Casimir bounds for Cr₆Mn₆ as a 12-site fragment of the kagome lattice

Sites 1, 3, 6, 10, 11, 12 are Cr³⁺ (s = 3/2); sites 2, 4, 5, 7, 8, 9 are Mn²⁺ (s = 5/2). H = Σ J Sᵢ·Sⱼ over 16 bonds (model values, cm⁻¹):
J = 20 on 10–11, 10–12, 11–12
J = 12 on 2–3, 6–7
J = 8 on 1–4, 1–5, 3–4, 3–8, 5–6, 6–9, 8–10, 9–11
J = 6 on 4–5, 4–8, 5–9
Bound E₀, the lowest of its 1.9×10⁸ energies, by splitting H into solvable pieces.

Bounds are rounded outwards (lower ones down, upper ones up). Gaps, the slack and its shares come from the printed numbers.

If H is a sum of pieces, E₀ is at least the sum of their lowest eigenvalues. S(A) sums the spins on the sites A, so S(A)² = Σ s(s+1) + 2Σ Sᵢ·Sⱼ. Two such spins of sizes a and b, coupled to c (written a ⊗ b → c), have S(A)·S(B) = [c(c+1) − a(a+1) − b(b+1)]/2. Images are under (2 7)(3 6)(4 5)(8 9)(10 11).

Minimizing each bond, E₀ ≥ −8×8×(3/2)×(5/2 + 1) − 2×12×(3/2)×(5/2 + 1) − 3×6×(5/2)×(5/2 + 1) − 3×20×(3/2)×(3/2 + 1) = −844.5. That would need S₄·S(1,3,5,8) = −2×5.25 − 2×8.75 = −28, below its minimum −22.5.

A star is a site with some of its neighbours. A linear program shares the couplings among stars:
  8 S₃·S(2,4,8) ≥ −8×(3/2)×(15/2 + 1) = −102; likewise S₆·S(5,7,9)
  3 S₄·S(1,5,8) ≥ −3×(5/2)×(13/2 + 1) = −56.25; likewise S₅·S(1,4,9)
  8 S₁₀·S(8,11,12) ≥ −8×(3/2)×(11/2 + 1) = −78; likewise S₁₁·S(9,10,12)
  2 S₁·S(4,5) ≥ −2×(3/2)×(5 + 1) = −18
  3 S₄·S(1,8) ≥ −3×(5/2)×(4 + 1) = −37.5; likewise S₅·S(1,9)
  2 S₁₀·S(11,12) ≥ −2×(3/2)×(3 + 1) = −12; likewise S₁₁·S(10,12)
  10 S₁₂·S(10,11) ≥ −10×(3/2)×(3 + 1) = −60
  4 S₂·S₃ ≥ −4×(3/2)×(5/2 + 1) = −21; likewise S₆·S₇
Pairs in several pieces get their full J: 2×3 + 2 = 8 on 1–4; 8 + 4 = 12 on 2–3; 2×3 = 6 on 4–5, 4–8; 2×8 + 2×2 = 20 on 10–11; 10 + 8 + 2 = 20 on 10–12 (and pairs equivalent by symmetry). So E₀ ≥ −2×102 − 2×56.25 − 2×78 − 18 − 2×37.5 − 2×12 − 60 − 2×21 = −691.5. No weights do better: ⟨Sᵢ·Sⱼ⟩ = −4.5 on 1–4, 1–5; −5.25 on 2–3, 6–7; −3.75 on 3–4, 3–8, 5–6, 6–9, 8–10, 9–11; −6.25 on 4–5; −8 on 4–8, 5–9; −3 on 10–11, 10–12, 11–12 obeys all such inequalities at this energy. But it makes S(3,4,8)² = 21.25 + 2×(−2×3.75 − 8) = −9.75, below its minimum 0.75.

Adding triangles:
  2 S₃·S(2,4,8) ≥ −2×(3/2)×(15/2 + 1) = −25.5; likewise S₆·S(5,7,9)
  2 S₁·S(4,5) ≥ −2×(3/2)×(5 + 1) = −18
  3 S(1,4,5)² ≥ 3×(1/2)×(3/2) = 2.25
  3 S(3,4,8)² ≥ 3×(1/2)×(3/2) = 2.25; likewise S(5,6,9)²
  10 S(10,11,12)² ≥ 10×(1/2)×(3/2) = 7.5
  10 S₂·S₃ ≥ −10×(3/2)×(5/2 + 1) = −52.5; likewise S₆·S₇
  8 S₈·S₁₀ ≥ −8×(3/2)×(5/2 + 1) = −42; likewise S₉·S₁₁
Pairs in several pieces get their full J: 6 + 2 = 8 on 1–4, 3–4, 3–8; 10 + 2 = 12 on 2–3 (and pairs equivalent by symmetry). Subtract the squares' s(s+1) terms, 39×3.75 + 18×8.75 = 303.75. So E₀ ≥ −2×25.5 − 18 + 2.25 + 2×2.25 + 7.5 − 2×52.5 − 2×42 − 303.75 = −547.5.

S(A)², S(B)² and S(A)·S(B) commute, so mixed pieces are solvable too, bonded or not:
  −2.6 S(2,3)·S(4,8) + 1.7 S(2,3)² + 0.7 S(4,8)² is least at 1 ⊗ 1 → 2: −2.6×1 + 1.7×2 + 0.7×2 = 2.2 [2 images]
  8.6 S₃·S(2,4,8) + 1.3 S(2,4,8)² is least at 3/2 ⊗ 9/2 → 3: 8.6×(−8.25) + 1.3×24.75 = −38.775 [2 images]
  −2 S(8,10)·S(11,12) + S(8,10)² + 0.6 S(11,12)² is least at 3 ⊗ 3 → 6: −2×9 + 12 + 0.6×12 = 1.2 [2 images]
  6 S₁₀·S(8,11,12) + S(8,11,12)² is least at 3/2 ⊗ 9/2 → 3: 6×(−8.25) + 24.75 = −24.75 [2 images]
  8 S₁·S(4,5) + 3 S(4,5)² is least at 3/2 ⊗ 2 → 1/2: 8×(−4.5) + 3×6 = −18
  S(3,4,8)² ≥ (1/2)×(3/2) = 0.75; likewise S(5,6,9)²
  12.8 S₁₂·S(10,11) + 6 S(10,11)² is least at 3/2 ⊗ 2 → 1/2: 12.8×(−4.5) + 6×6 = −21.6
Pairs in several pieces get their full J: 8.6 + 3.4 = 12 on 2–3; 2.6 − 2.6 = 0 on 2–4, 2–8; 8.6 + 2 − 2.6 = 8 on 3–4, 3–8; 2.6 + 2 + 1.4 = 6 on 4–8; 6 + 2 = 8 on 8–10; 2 − 2 = 0 on 8–11, 8–12; 12 + 2×6 − 2×2 = 20 on 10–11; 12.8 + 6 + 2 + 1.2 − 2 = 20 on 10–12 (and pairs equivalent by symmetry). Subtract the squares' s(s+1) terms, 28×8.75 + 25.8×3.75 = 341.75. So E₀ ≥ 2×2.2 − 2×38.775 + 2×1.2 − 2×24.75 − 18 + 2×0.75 − 21.6 − 341.75 = −500.1.

Any state's mean energy bounds E₀ from above. A collinear state with 2, 4, 6, 9, 10 down frustrates 1–5, 3–8, 6–9, 11–12 and gives −4×45 − 3×37.5 − 5×30 + 3×30 + 45 = −307.5. In a coupled state Sᵢ acts as gᵢS(A) (projection theorem), with g = 1 at first. Joining A to B adds the energy K times the product S(A)·S(B), where K = Σ J gᵢgⱼ over the bonds between them:
  Align S(1,6) to 3: g = 1/2.
  Align S(4,9) to 5: g = 1/2.
  S₁₁ with S₁₂, 3/2 ⊗ 3/2 → 2: product (6 − 3.75 − 3.75)/2 = −0.75, K = 20, energy −15; g scales by 1/2 and 1/2.
  S₈ with S(11,12), 5/2 ⊗ 2 → 9/2: product (24.75 − 8.75 − 6)/2 = 5, K = 0, energy 0; g scales by (8.75 + 5)/24.75 = 5/9 and 4/9.
  S(8,11,12) with S₁₀, 9/2 ⊗ 3/2 → 3: product (12 − 24.75 − 3.75)/2 = −8.25, K = 8×(5/9) + 2×20×(2/9) = 40/3, energy −110; g scales by (24.75 − 8.25)/12 = 11/8 and −3/8.
  S(4,9) with S(8,10,11,12), 5 ⊗ 3 → 2: product (6 − 30 − 12)/2 = −18, K = 6×(1/2)×(55/72) + 8×(11/36)×(1/2) = 253/72, energy −63.25; g scales by (30 − 18)/6 = 2 and −1.
  S(4,8…12) with S₅, 2 ⊗ 5/2 → 3/2: product (3.75 − 6 − 8.75)/2 = −5.5, K = 2×6 = 12, energy −66; g scales by (6 − 5.5)/3.75 = 2/15 and 13/15.
  S(4,5,8…12) with S₇, 3/2 ⊗ 5/2 → 4: product (20 − 3.75 − 8.75)/2 = 3.75, K = 0, energy 0; g scales by (3.75 + 3.75)/20 = 3/8 and 5/8.
  S(1,6) with S(4,5,7…12), 3 ⊗ 4 → 1: product (2 − 12 − 20)/2 = −15, K = 2×8×(1/20)×(1/2) + 2×8×(13/40)×(1/2) + 12×(1/2)×(5/8) = 6.75, energy −101.25; g scales by (12 − 15)/2 = −3/2 and 5/2.
  S₂ with S₃, 5/2 ⊗ 3/2 → 1: product (2 − 8.75 − 3.75)/2 = −5.25, K = 12, energy −63; g scales by (8.75 − 5.25)/2 = 7/4 and −3/4.
  S(1,4…12) with S(2,3), 1 ⊗ 1 → 2: product (6 − 2 − 2)/2 = 1, K = 8×(−3/4)×(1/8) + 8×(−3/4)×(−55/576) = −17/96, energy −17/96.
So E₀ ≤ −15 − 110 − 63.25 − 66 − 101.25 − 63 − 17/96 = −40193/96, with S = 2.

method | certified E₀ | relative gap to −453.72
16 bonds | ≥ −844.50 | 86%
+ 48 stars | ≥ −691.50 | 52%
+ 4 triangles | ≥ −547.50 | 21%
12 pieces as above | ≥ −500.10 | 10%
best mixed pieces found on pairs, ≤ 6 connected sites, stars or bicliques (0.9 s) | ≥ −499.12 | 10%
SDP, ⟨O†O⟩ ≥ 0 for O linear in the spins (36 moments, <0.1 s) | ≥ −559.13 | 23%
SDP, O quadratic (1167 moments, 2 s) | ≥ −467.32 | 3.0%
collinear | ≤ −307.50 | 32%
coupled | ≤ −418.67 | 7.7%
matrix-product state (80 multiplets kept, S = 2, 7 s) | ≤ −453.72 | 0

Uncertified ⟨Sᵢ·Sⱼ⟩, averaged over images, in the matrix-product state (coupled state in brackets): −2.28 (−1.41) on 1–4, −4.99 (−4.97) on 2–3, −0.92 (−1.27) on 3–4, −1.61 (−0.15) on 3–8, −4.38 (−5.50) on 4–5, −5.87 (−6.19) on 4–8, −4.10 (−3.67) on 8–10, −1.24 (−1.83) on 10–11, −1.74 (−1.29) on 10–12. The last split's slack, −453.72 + 500.1 = 46.38, divides among its pieces by how far their means in that state (from unrounded correlations) exceed their minima:
piece | mean | minimum | share with images
−2 S(8,10)·S(11,12) + S(8,10)² + 0.6 S(11,12)² | 6.1 | 1.2 | 21%
8 S₁·S(4,5) + 3 S(4,5)² | −10.3 | −18 | 17%
S(3,4,8)² | 4.4 | 0.75 | 16%
12.8 S₁₂·S(10,11) + 6 S(10,11)² | −14.5 | −21.6 | 15%
−2.6 S(2,3)·S(4,8) + 1.7 S(2,3)² + 0.7 S(4,8)² | 5.1 | 2.2 | 13%
8.6 S₃·S(2,4,8) + 1.3 S(2,4,8)² | −36.1 | −38.775 | 12%
6 S₁₀·S(8,11,12) + S(8,11,12)² | −23.2 | −24.75 | 7%
Rounding makes the shares total 101%.